One electron in H₅⁴⁺, with neighbouring nuclei 1.65 bohr apart

Nuclei of charges 1, 1, 1, 1 and 1 are fixed at the apex and then round the base of a square pyramid with all edges 1.65 bohr. In atomic units and in the continuum, an electron has h = −∇²/2 − Σ Zₖ/rₖ. Bound its lowest level E.

Final and intermediate bounds are rounded outwards (lower ones down, upper ones up), with their coefficients and those of P rounded in the safe direction and distances between nuclei down. Gaps come from the printed bounds.

1. The united atom. With kinetic shares 1/5, 1/5, 1/5, 1/5, 1/5, h is an average of atoms of charge 5, so E ≥ −5²/2 = −12.5.

2. One function on each nucleus. With K = (κ² − ∇²)/2, each 1/rₖ is K/κ on e^(−κrₖ) and at most K/(2κ) on its K-orthogonal complement (Coulomb Sturmians). In K's inner product their normalized overlap is S = (1 + κd)e^(−κd) at distance d. So h's nth level is at least −κ²/2 if Σ Zₖ + λₙ ≤ 2κ, where λₙ is the nth largest eigenvalue of SₖₗZₗ.
At κ = 3.07, S is at most 0.0383 (d = 1.65) and 0.0064 (d = 1.65√2), and λ₁ is at most the largest row sum with the weights 1, 0.84, 0.84, 0.84, 0.84:
nucleus 1: 1 + 3.36·0.0383 ≤ 1.129
nuclei 2, 3, 4 and 5: 1 + (2.68·0.0383 + 0.84·0.0064)/0.84 ≤ 1.129
As 5 + 1.129 ≤ 2·3.07, E ≥ −3.07²/2 ≥ −4.713.

3. Sharing between pairs of nuclei. Take a charge 1/4 from each end of 1–2, 1–3, 1–4, 1–5 and a charge 3/4 from each end of 2–4, 3–5, and share the kinetic energy in proportion to charge. That makes h an average of diatomics h′ with charges 5/2 and 5/2. Rounding a length down only lowers the lowest level of h′ (Lieb and Simon). Let R be a diatomic's length, and r₁ and r₂ the distances to its ends. Put ξ = (r₁ + r₂)/R, η = (r₂ − r₁)/R, x = η² and ψ = (ξ + c)^σ·e^(−pξ)P(x), with σ = 5R/(2p) − 1. Then h′ψ/ψ + 2p²/R² = (GP/P − f)/(2r₁r₂), where y = 1/(ξ + c),
f = σ[2pc + σ + 1 − 2(p(c² − 1) + cσ)y + (σ − 1)(c² − 1)y²] and GP = (1 − x)(p²P − 2P′ − 4xP″) + 4xP′.
By Barta's inequality, P > 0 and GP ≥ P·max f prove that h′ is at least −2p²/R². P comes from the power series, and a polynomial is nonnegative on [0, 1] if its coefficients' running sums are.
R = 1.65, p = 2.59: σ = 8.25/5.18 − 1 ≈ 0.59266, and c = 0.896 gives f ≤ 3.695 − 0.024y + 0.048y² ≤ 3.696 for 0 < y ≤ 1/1.896. P = 1 + 1.506x + 0.572x² + 0.102x³ has GP − 3.696P = 0.0001 + 0.0001226x + 0.0005226x² + 0.754201x³ − 0.6842262x⁴, with running sums 0.0001, 0.0002226, 0.0007452, 0.7549462, 0.07072. So h′ ≥ −2·2.59²/1.65² ≥ −4.928.
R = 2.33, p = 3.42: σ = 11.65/6.84 − 1 ≈ 0.70322, and c = 0.9 gives f ≤ 5.527 + 0.024y + 0.040y² ≤ 5.551 for 0 < y ≤ 1/1.9. P = 1 + 3.07x + 2.13x² + 0.66x³ + 0.12x⁴ has GP − 5.551P = 0.0054 + 0.029978x − 0.018246x² + 0.142632x³ + 1.657824x⁴ − 1.403568x⁵, with running sums 0.0054, 0.035378, 0.017132, 0.159764, 1.817588, 0.41402. So h′ ≥ −2·3.42²/2.33² ≥ −4.309.
Hence E ≥ −0.4·4.928 − 0.6·4.309 ≥ −4.557.

4. A trial state. Put (3 + 3s + s²)e^(−s) at the centre of charge, with s = 2.3r. Its kinetic energy is (3/22)·2.3², and its potential is 2.3·v(s), with v = 1/s − (1/s + 148/99 + 98s/99 + 4s²/11 + 2s³/27 + 2s⁴/297)e^(−2s).
Charge 1 at distance 1.65√0.32: s ≤ 2.1468 and v ≥ 0.37516.
Charge 4 at distance 1.65√0.52: s ≤ 2.7367 and v ≥ 0.32683.
So E ≤ (3/22)·2.3² − 2.3·(0.37516 + 4·0.32683) ≤ −3.148.

Result: −4.557 ≤ E ≤ −3.148. Relative to the trial state's total binding, 3.148, the gaps are 297% (united atom), 49.7% (Sturmians) and 44.8% (pairs of nuclei). A Gaussian basis gives −3.249 (uncertified), 1.308 above the lower bound and 0.101 below the upper. The nuclei repel by 8/1.65 + 2/(1.65√2) ≥ 5.705, so the total is at least 1.148, above the −1/2 of separated nuclei.

Second case. Nuclei of charges 1, 1, 1, 1 and 1 are fixed at the apex and then round the base of a square pyramid with all edges 2 bohr.

1. The united atom. As in the last case.

2. One function on each nucleus.
At κ = 3.03, S is at most 0.0165 (d = 2) and 0.0019 (d = 2√2), and λ₁ is at most the largest row sum with the weights 1, 0.83, 0.83, 0.83, 0.83:
nucleus 1: 1 + 3.32·0.0165 ≤ 1.055
nuclei 2, 3, 4 and 5: 1 + (2.66·0.0165 + 0.83·0.0019)/0.83 ≤ 1.055
As 5 + 1.055 ≤ 2·3.03, E ≥ −3.03²/2 ≥ −4.591.

3. Sharing between pairs of nuclei. Take a charge 1/4 from each end of 1–2, 1–3, 1–4, 1–5 and a charge 3/4 from each end of 2–4, 3–5, and share the kinetic energy in proportion to charge. That makes h an average of diatomics h′ with charges 5/2 and 5/2. Rounding a length down only lowers the lowest level of h′ (Lieb and Simon).
R = 2, p = 3.02: σ = 10/6.04 − 1 ≈ 0.65563, and c = 0.9 gives f ≤ 4.650 − 0.021y + 0.043y² ≤ 4.651 for 0 < y ≤ 1/1.9. P = 1 + 2.234x + 1.189x² + 0.29x³ has GP − 4.651P = 0.0014 + 0.0002396x + 0.019143x² + 2.6319704x³ − 2.644916x⁴, with running sums 0.0014, 0.0016396, 0.0207826, 2.652753, 0.007837. So h′ ≥ −2·3.02²/2² ≥ −4.561.
R = 2.82, p = 4.03: σ = 14.1/8.06 − 1 ≈ 0.74938, and c = 0.9 gives f ≤ 6.747 + 0.137y + 0.036y² ≤ 6.830 for 0 < y ≤ 1/1.9. P = 1 + 4.7x + 4.68x² + 2.04x³ + 0.51x⁴ has GP − 6.830P = 0.0109 + 0.03033x + 0.110782x² + 0.310824x³ + 8.388123x⁴ − 8.282859x⁵, with running sums 0.0109, 0.04123, 0.152012, 0.462836, 8.850959, 0.5681. So h′ ≥ −2·4.03²/2.82² ≥ −4.085.
Hence E ≥ −0.4·4.561 − 0.6·4.085 ≥ −4.276.

4. A trial state. Put (3 + 3s + s²)e^(−s) at the centre of charge, with s = 2r. Its kinetic energy is (3/22)·2², and its potential is 2·v(s), with v = 1/s − (1/s + 148/99 + 98s/99 + 4s²/11 + 2s³/27 + 2s⁴/297)e^(−2s).
Charge 1 at distance 2√0.32: s ≤ 2.2628 and v ≥ 0.36533.
Charge 4 at distance 2√0.52: s ≤ 2.8845 and v ≥ 0.31555.
So E ≤ (3/22)·2² − 2·(0.36533 + 4·0.31555) ≤ −2.709.

Result: −4.276 ≤ E ≤ −2.709. Relative to the trial state's total binding, 2.709, the gaps are 361% (united atom), 69.5% (Sturmians) and 57.8% (pairs of nuclei). A Gaussian basis gives −2.811 (uncertified). The nuclei repel by 8/2 + 2/(2√2) ≥ 4.707, so the total is at least 0.431, above the −1/2 of separated nuclei.

Third case. Nuclei of charges 1, 1, 1, 1 and 1 are fixed at the apex and then round the base of a square pyramid with all edges 3 bohr.

1. The united atom. As in the last case.

2. One function on each nucleus.
At κ = 3.01, S is at most 0.0013 (d = 3) and 0.0001 (d = 3√2), and λ₁ is at most the largest row sum with the weights 1, 0.81, 0.81, 0.81, 0.81:
nucleus 1: 1 + 3.24·0.0013 ≤ 1.005
nuclei 2, 3, 4 and 5: 1 + (2.62·0.0013 + 0.81·0.0001)/0.81 ≤ 1.005
As 5 + 1.005 ≤ 2·3.01, E ≥ −3.01²/2 ≥ −4.531.

3. A ball around each nucleus. For any vector field F, −∇² ≥ div F − F². Take F outward, of size Z(1 − x²) with x = r/a, in disjoint balls of radius a, and zero outside. In a ball that leaves the potential −W, with W ≤ Z²(1 − x²)²/2 + 2Zx/a + Σ Zₖ/(dₖ − ax), summed over the other nuclei at distances dₖ. That sum is convex, so it lies below its chord. The resulting quartic is convex for x ≥ 0.6, and below that x² − x⁴/2 ≥ 0.82x². Outside the balls the attraction is harmonic, so it peaks on a surface, where it's below W. Hence E ≥ −max W.
Nucleus 1, a = 1.5: the chord runs from 4/3 ≤ 1.334 to 4/1.5 ≤ 2.667, so
W ≤ 1.834 + 2.667x − x² + x⁴/2 ≤ max(1.834 + 0.6·2.667 − 0.36·0.82, 4.001) = 4.001.
Nuclei 2, 3, 4 and 5, a = 1.5: the chord runs from 3/3 + 1/4.242 ≤ 1.236 to 3/1.5 + 1/2.742 ≤ 2.365, so
W ≤ 1.736 + 2.463x − x² + x⁴/2 ≤ max(1.736 + 0.6·2.463 − 0.36·0.82, 3.699) = 3.699.
So E ≥ −4.001.

4. A trial state. Put (3 + 3s + s²)e^(−s) at the centre of charge, with s = 1.5r. Its kinetic energy is (3/22)·1.5², and its potential is 1.5·v(s), with v = 1/s − (1/s + 148/99 + 98s/99 + 4s²/11 + 2s³/27 + 2s⁴/297)e^(−2s).
Charge 1 at distance 3√0.32: s ≤ 2.5456 and v ≥ 0.34197.
Charge 4 at distance 3√0.52: s ≤ 3.2450 and v ≥ 0.28975.
So E ≤ (3/22)·1.5² − 1.5·(0.34197 + 4·0.28975) ≤ −1.944.

Result: −4.001 ≤ E ≤ −1.944. Relative to the trial state's total binding, 1.944, the gaps are 543% (united atom), 133% (Sturmians) and 106% (balls). A Gaussian basis gives −2.048 (uncertified). The nuclei repel by 8/3 + 2/(3√2) ≥ 3.138, so the total is at least −0.863, which doesn't exclude binding below −1/2.